Cutting planes from counting electrons and coupling spins: 5 electrons in 5 orbitals of HC≡C···H···BeH with H1 1.28 Å from C2 and 1.51 Å from Be

The reacting complex HC≡C···H···BeH, with H1 1.28 Å from C2 and 1.51 Å from Be, in a straight line. We keep 5 electrons in 5 localized ROHF/def2-SVP orbitals of the doublet, and freeze the other 14. Filled in the mean field: 1 = σ(H1–C2), 2 = σ(Be–H6). Half filled: 3 = sp(C2) − sp(Be). Empty: 4 = σ*(C2–H1–Be), 5 = σ*(Be–H6).

H = Σ h_pq E_pq + ½ Σ (pq|rs)(E_pq E_rs − δ_qr E_ps), where E_pq = a_p†a_q + b_p†b_q, and a and b annihilate up and down electrons. Our bounds are for this finite model, defined by these rounded integrals, with h_pq = h_qp, (pq|rs) = (qp|rs) = (rs|pq) and all others zero. Repulsion integrals under 8 were replaced by their mean field. All energies are in millihartree.
h11 = −2038, h22 = −1675, h33 = −1558, h44 = −1137, h55 = −970, h12 = 2, h13 = 40, h14 = 128, h15 = −16, h23 = −1, h24 = 17, h25 = 40, h34 = −62, h35 = −30, h45 = −152
(11|11) = 605, (11|22) = 184, (11|33) = 420, (11|44) = 569, (11|55) = 209, (22|22) = 565, (22|33) = 255, (22|44) = 219, (22|55) = 518, (33|33) = 411, (33|44) = 426, (33|55) = 277, (44|44) = 608, (44|55) = 243, (55|55) = 513
(13|13) = 92, (14|14) = 124, (23|23) = 13, (25|25) = 115, (34|34) = 73, (35|35) = 23
(11|12) = −11, (11|13) = 58, (11|14) = −74, (11|15) = 16, (11|23) = −18, (11|25) = 16, (11|34) = 106, (11|35) = 54, (22|13) = −39, (22|23) = 51, (22|24) = −17, (22|25) = −98, (22|34) = −48, (22|35) = −44, (22|45) = −9, (33|13) = −21, (33|14) = −26, (33|23) = −14, (33|25) = 21, (33|34) = 14, (33|35) = 43, (33|45) = −8, (44|12) = −8, (44|14) = −127, (44|15) = 9, (44|23) = −16, (44|24) = 8, (44|25) = 21, (44|34) = 83, (44|35) = 50, (44|45) = −13, (55|13) = −43, (55|14) = −12, (55|23) = 42, (55|24) = −10, (55|25) = −104, (55|34) = −45, (55|35) = −37, (55|45) = −10
(13|14) = 54, (13|15) = 19, (13|34) = 55, (13|45) = 10, (14|45) = 12, (15|34) = 12, (23|25) = −30, (23|35) = −10, (25|34) = −8, (25|35) = 26, (34|35) = 10

How far can a lower bound on the energy E of the lowest doublet be raised by linear inequalities that can be derived by hand, with no new matrix conditions? The variational 2-RDM (two-electron reduced density matrix) lower bound, or bootstrap, is a semidefinite program. Its unknowns are the one- and two-body moments (expectation values), and it minimizes ⟨H⟩ under conditions that the true state meets. The moments that it finds, the minimizer, need not be those of any state. They can be taken real, and averaged over spin rotations. For an open shell, averaging over rotations makes the program smaller but the bound weaker. We start with the sum rules ⟨N⟩ = 5, ⟨E_pq N⟩ = 5⟨E_pq⟩ and ⟨S²⟩ = ¾, and with ⟨O†O⟩ ≥ 0 for every O that removes two electrons (the P condition), adds two (Q) or moves one (G). At each step we try several further conditions, and keep the cheapest that gains at least three quarters as much as the best.

For orbital 1, say, α1 = a1†a1, β1 = b1†b1, n1 = E11, m1 = 2 − n1, S1 is its spin, and z1, s1 and d1 project on zero, single and double occupation. A configuration lists the number of electrons in each orbital. The upper bound comes from a truncated configuration-interaction (CI) trial state, here CI in the configurations 22100, 20102, 12110, 02120, 02210, 20201, 21101, 21002, 02201, 12200, 21200 and 20111, at −5858.961. Its main configurations, with their weights rounded down, are 22100 98.1%, 20102 0.61%, 12110 0.47%, 02120 0.42%, 02210 0.14%, 20201 0.09%. We build several such states with the help of full CI, which is affordable here, and pick one with a small error. Full CI also guides the search, by showing how much is left to gain. Numbers are computed in floating point unless they are called proved. Proved bounds are rounded outwards. Unproved energies and gains can be off by 1 in their last digit, as we round them so that they add up. Working uses the printed numbers, an expectation value given without working uses the unrounded moments, and a 0 may be a small number rounded.

Step 1. P, Q and G give −5863.246, which leaves a gap of 4.285. We show a few of the moments, rounded, in units of 10⁻⁴. We mostly pick ones that differ a lot from the trial state's, or that a test below depends on.
moment | meaning | trial state | minimizer
d4 | σ*(C2–H1–Be) doubly occupied | 42 | 86
z2 | σ(Be–H6) empty | 73 | 84
m1n5 | holes in σ(H1–C2) times electrons in σ*(Be–H6) | 4 | 88
S2·S3 | spin correlation of σ(Be–H6) and orbital 3 | −2 | 31
S3·S4 | spin correlation of orbital 3 and σ*(C2–H1–Be) | −28 | −39
E41² | a pair from σ(H1–C2) to σ*(C2–H1–Be) | −1290 | −1499
E52² | a pair from σ(Be–H6) to σ*(Be–H6) | −1555 | −1705
Against the trial state, the minimizer changes the terms of H that move no electrons by +6.91. Among the others, it saves most on moving a pair from σ(H1–C2) to σ*(C2–H1–Be) (−2.60), then an electron from σ(H1–C2) to σ*(C2–H1–Be) (−2.36), then a pair from σ(Be–H6) to σ*(Be–H6) (−1.72).

To find the numbered tests, we scan thousands of simple inequalities at the minimizer, and pick a few that it breaks, favouring short ones with a large estimated gain.

(1) Let F be the part of H on σ(Be–H6), orbital 3 and σ*(Be–H6), with the mean field of electrons outside (2 in orbital 1), which makes h22 = −1307, h33 = −810, h55 = −552, h23 = −37, h25 = 72 and h35 = 59.
Diagonalizing it for each number of electrons and spin that can occur there, and rounding down to eighths, shows that F is at least: (0, 0) 0, (1, ½) −1317.375, (2, 0) −2064, (2, 1) −1892.625, (3, ½) −2372.75, (3, 3/2) −1770, (4, 0) −2282, (4, 1) −1770.125, (5, ½) −1372.25, (6, 0) 49.
With X = n2 + n3 + n5 − 3 and T = S2 + S3 + S5, it follows that F ≥ L = −2523.75 + 6 X + 235 X² + 201 T². This is a subsystem constraint.
As plain numbers, the minimizer has ⟨F⟩ = −2370.99, ⟨X⟩ = 0.0014, ⟨X²⟩ = 0.0039 and ⟨T²⟩ = 0.761, so ⟨F − L⟩ = −2370.99 + 2523.75 − 6(0.0014) − 235(0.0039) − 201(0.761) ≈ −1.13, which is impossible. The trial state gives 0.6. Mixing in 1.13/1.73 ≈ 65% of the trial state would repair it, so alone it can close at most that much of the gap.

(2) The spin of orbital 3 can couple to σ(Be–H6) only while that holds one electron, and S2·S3 is −¾ in a singlet and ¼ in a triplet. So S2·S3 ≤ ¼ s2.
⟨¼ s2 − S2·S3⟩ = ¼(21) − 31 = −25.75, which is impossible. The trial state gives 3.7.

(3) X = α3 + α4 − β4 takes integer values, so X(X − 1) ≥ 0.
⟨½X(X − 1)⟩ = ⟨β4 + α3α4 − α3β4 − α4β4⟩ = 93 + 31 − 56 − 86 = −18, which is impossible. The trial state gives 13.3. So alone it can close at most 18/31.3 ≈ 58% of the gap.

A triangle inequality says that the probabilities of an occupation pattern on three spin orbitals and of its opposite have a nonnegative sum.
A condition's cost is its number of Lagrange multipliers: one for an equation or inequality, and r(r + 1)/2 for each spin block with r rows, which makes 1000 for P, Q and G. Its gain is the rise in the bound when we add it and solve again.
condition | cost | gain
(1) alone | 1 | 0.119
(2) alone | 1 | 0.162
(3) alone | 1 | 0.173
(2) for every choice of orbitals | 20 | 0.241
(3) for every choice of orbitals | 20 | 0.195
all triangle inequalities | 240 | 0.346
We keep all triangle inequalities, and the gap falls to 3.939.

Step 2.
moment | meaning | trial state | minimizer
m1m2 | holes in σ(H1–C2) times holes in σ(Be–H6) | 0 | 80
m1n5 | holes in σ(H1–C2) times electrons in σ*(Be–H6) | 4 | 102
S1·S2 | spin correlation of σ(H1–C2) and σ(Be–H6) | 0 | 2
S2·S3 | spin correlation of σ(Be–H6) and orbital 3 | −2 | 13
E41² | a pair from σ(H1–C2) to σ*(C2–H1–Be) | −1290 | −1557

(4) While σ(Be–H6) holds one electron, the other orbitals have spin 0 or 1, to make ½ in all. Then S2·S = ½(S² + S2² − (S − S2)²) is ¾ or −¼. So S2·S ≤ ¾ s2.
⟨S2·S⟩ = ⟨¾ s2 + S1·S2 + S2·S3 + S2·S4 + S2·S5⟩ = ¾(18) + 2 + 13 + 1 + 0 = 29.5
⟨¾ s2 − S2·S⟩ = ¾(18) − 29.5 = −16, which is impossible. The trial state gives 0.9.

(5) Let F be the part of H on σ(H1–C2), orbital 3 and σ*(C2–H1–Be), with the mean field of electrons outside (2 in orbital 2), which makes h11 = −1670, h33 = −1061, h44 = −699, h13 = −38, h14 = 128 and h34 = −158.
Diagonalizing it for each number of electrons and spin that can occur there shows that F is at least: (0, 0) 0, (1, ½) −1687.125, (2, 0) −2762.875, (2, 1) −2428.375, (3, ½) −3063, (3, 3/2) −2304, (4, 0) −2964.875, (4, 1) −2390, (5, ½) −1897.875, (6, 0) −154.
With X = n1 + n3 + n4 − 3 and T = S1 + S3 + S4, it follows that F ≥ L = −3157.5 − 101 X + 293 X² + 126 T².
As plain numbers, the minimizer has ⟨F⟩ = −3062.77, ⟨X⟩ = 0.0003, ⟨X²⟩ = 0.0035 and ⟨T²⟩ = 0.7474, so ⟨F − L⟩ = −3062.77 + 3157.5 + 101(0.0003) − 293(0.0035) − 126(0.7474) ≈ −0.44, which is impossible. The trial state gives 0.47. So alone it can close at most 0.44/0.91 ≈ 48% of the gap.

condition | cost | gain
(4) alone | 1 | 0.052
(5) alone | 1 | 0.043
(4) for every choice of orbitals | 5 | 0.052
(2) for every choice of orbitals | 20 | 0.024
(3) for every choice of orbitals | 20 | 0.000
The last addition has cut the gain of (2) for every choice of orbitals from 0.241 to 0.024. We keep (4) alone, and the gap falls to 3.887.

Step 3.
moment | meaning | trial state | minimizer
d5 | σ*(Be–H6) doubly occupied | 65 | 75
m1m2 | holes in σ(H1–C2) times holes in σ(Be–H6) | 0 | 80
m1n5 | holes in σ(H1–C2) times electrons in σ*(Be–H6) | 4 | 101
S3·S5 | spin correlation of orbital 3 and σ*(Be–H6) | −2 | 14
E41² | a pair from σ(H1–C2) to σ*(C2–H1–Be) | −1290 | −1559

(6) The spin of orbital 3 can couple to σ*(Be–H6) only while that holds one electron. So S3·S5 ≤ ¼ s5.
⟨¼ s5 − S3·S5⟩ = ¼(25) − 14 = −7.75, which is impossible. The trial state gives 5.6. So alone it can close at most 7.75/13.35 ≈ 58% of the gap.

condition | cost | gain
(6) alone | 1 | 0.022
(5) alone | 1 | 0.043
(6) for every choice of orbitals | 20 | 0.024
(2) for every choice of orbitals | 20 | 0.024
We keep (5) alone, and the gap falls to 3.844.

One more scan finds no promising inequality that differs much from the earlier tests, so we stop.

Erdahl's T1 condition is ⟨O†O + OO†⟩ ≥ 0 for any sum O of products of three annihilators. The three-body terms cancel. T2 is like T1, but for products of a creator followed by two annihilators. T2′ extends T2 by letting each of its two squares add its own single annihilators, on any of the same orbitals, to O.
These three additions cost 242, and close 10% of the gap. Leaving out each addition in turn would lose 0.151, 0.052 and 0.043. For comparison, P, Q and G would leave 1.378 with all of T1 at a cost of 875, or 0.919 with all of T2′ at a cost of 10455. On top of all of T2′, our inequalities would add next to nothing.

For the member of the multiplet with Sz = S, which S₊ annihilates, instead of the average over rotations, P, Q and G alone would cost 2795 and leave an energy gap of 1.223.

For the conditions that we kept, the Lagrange multipliers write H as a constant plus terms with nonnegative expectation values (a sum-of-squares certificate, too long to print). Rounding them and the trial state, checking in exact arithmetic and rounding the result outwards proves −5862.806 ≤ E ≤ −5858.961.
Evaluating the certificate in the trial state shows where the remaining gap is, rounded so as to add up: 0.386 in P, 0.455 in Q, 2.890 in G, 0.019 in all triangle inequalities, 0.005 in (4) and 0.089 in (5). Full CI gives −5859.867, so 0.906 of the gap is the trial state's own error.